The spin of five strongly repelling electrons on a seven-site cluster with eight bonds

The seven sites have one orbital each, and the eight bonds are 1–2–3–4, 6–7, 1–5, 1–6, 1–7 and 3–5. The Hamiltonian is H = −t Σ hᵢⱼ + U Σ nᵢ↑nᵢ↓, where hᵢⱼ = Σσ (c†ᵢσ cⱼσ + h.c.) hops along a bond. Here t = 1, so energies are in units of t.

This finite Hubbard model holds five electrons, and E(S) is its lowest energy with total spin S. Which spin does the ground state have at large U, and from which U on can that be proved?

Each U that suffices for the proof is rounded up, as are bounds marked ≤. Ratios come from the printed numbers.

The one-electron levels are −2.5408, −1.5125, −0.2281, 0, 1 (twice) and 2.2814. The fully polarized state fills the lowest five, for an energy of −3.2814 at any U. Let T be the hopping, P project on states with no doubly occupied site, and Q = 1 − P. At U = ∞ only PTP is left.

S | multiplets in P | in Q | lowest of T | lowest of PTP
1/2 | 105 | 385 | −8.3347 | −4.1154
3/2 | 84 | 140 | −6.8222 | −4.0489
5/2 | 21 | 0 | −3.2814 | −3.2814

The doublet wins at U = ∞, and since that state feels no repulsion, its energy E* ≈ −4.1154 is an upper bound at every U. For another spin, let γ be the height of PTP above E*, and κ the depth of T below E*, so that Q(H − E*)Q ≥ U − κ. With B = QTP, the Schur complement shows that this spin lies above E* once U > κ + ‖B(PTP − E*)⁻¹B†‖, and more crudely once U > κ + ‖B‖²/γ. For S = 3/2 the crude value is about 2.7068 + 12.22/0.0665. Keeping all of QHQ gives the exact U at which the spin passes E*. Each value is rounded up and verified (0.04 s in all), and covers every larger U. S = 5/2 has no states in Q, and stays above E*.

S | κ | γ | ‖B‖² | U that suffices: crude | with the resolvent | with all of QHQ
3/2 | 2.7068 | 0.0665 | 12.22 | 187 | 134 | 129

So the ground state is a doublet for every U ≥ 129. The crude test asks for 1.45 times that, and the resolvent for 1.04 times. The doublet's own energy is lower at finite U, and an upper bound found at one U holds for all smaller U. Using it in place of E* extends the proof a step at a time.

from U | E(1/2) ≤ | first other spin to reach it | proved down to U
129 | −4.2125 | 3/2 | 51.5
51.5 | −4.3551 | 3/2 | 26.9
26.9 | −4.5629 | 3/2 | 15.4
15.4 | −4.8639 | 3/2 | 8.89
8.89 | −5.3102 | 3/2 | 4.82
4.82 | −5.9750 | 3/2 | 1.99
1.99 | −6.9895 | none | 0

Together these prove S = 1/2 for all U ≥ 0. Uncertified values of E(S) − E*, for the spins that depend on U, are:

U | S = 1/2 | S = 3/2
5 | −1.816 | −1.165
10 | −1.086 | −0.674
20 | −0.590 | −0.337
50 | −0.247 | −0.102
100 | −0.125 | −0.019
200 | −0.063 | 0.024
500 | −0.025 | 0.049

Other electron numbers N < 7 go the same way. Near ties at U = ∞ are left undecided.

N | E* | other S | κ | γ | ‖B‖² | U with the resolvent | with all of QHQ
2 | −4.2210 (S = 0) | 1 | −0.1677 | 0.1677 | 0.00 | 0 | 0
3 | −4.7929 (S = 1/2) | 3/2 | −0.5115 | 0.5115 | 0.00 | 0 | 0
4 | −4.7183 (S = 0) | 1 | 2.1039 | 0.0537 | 12.04 | 134 | 129
4 | the same | 2 | −0.4369 | 0.4369 | 0.00 | 0 | 0
6 | −2.541 (S = 1 or 2, within 0.01) | – | – | – | – | – | –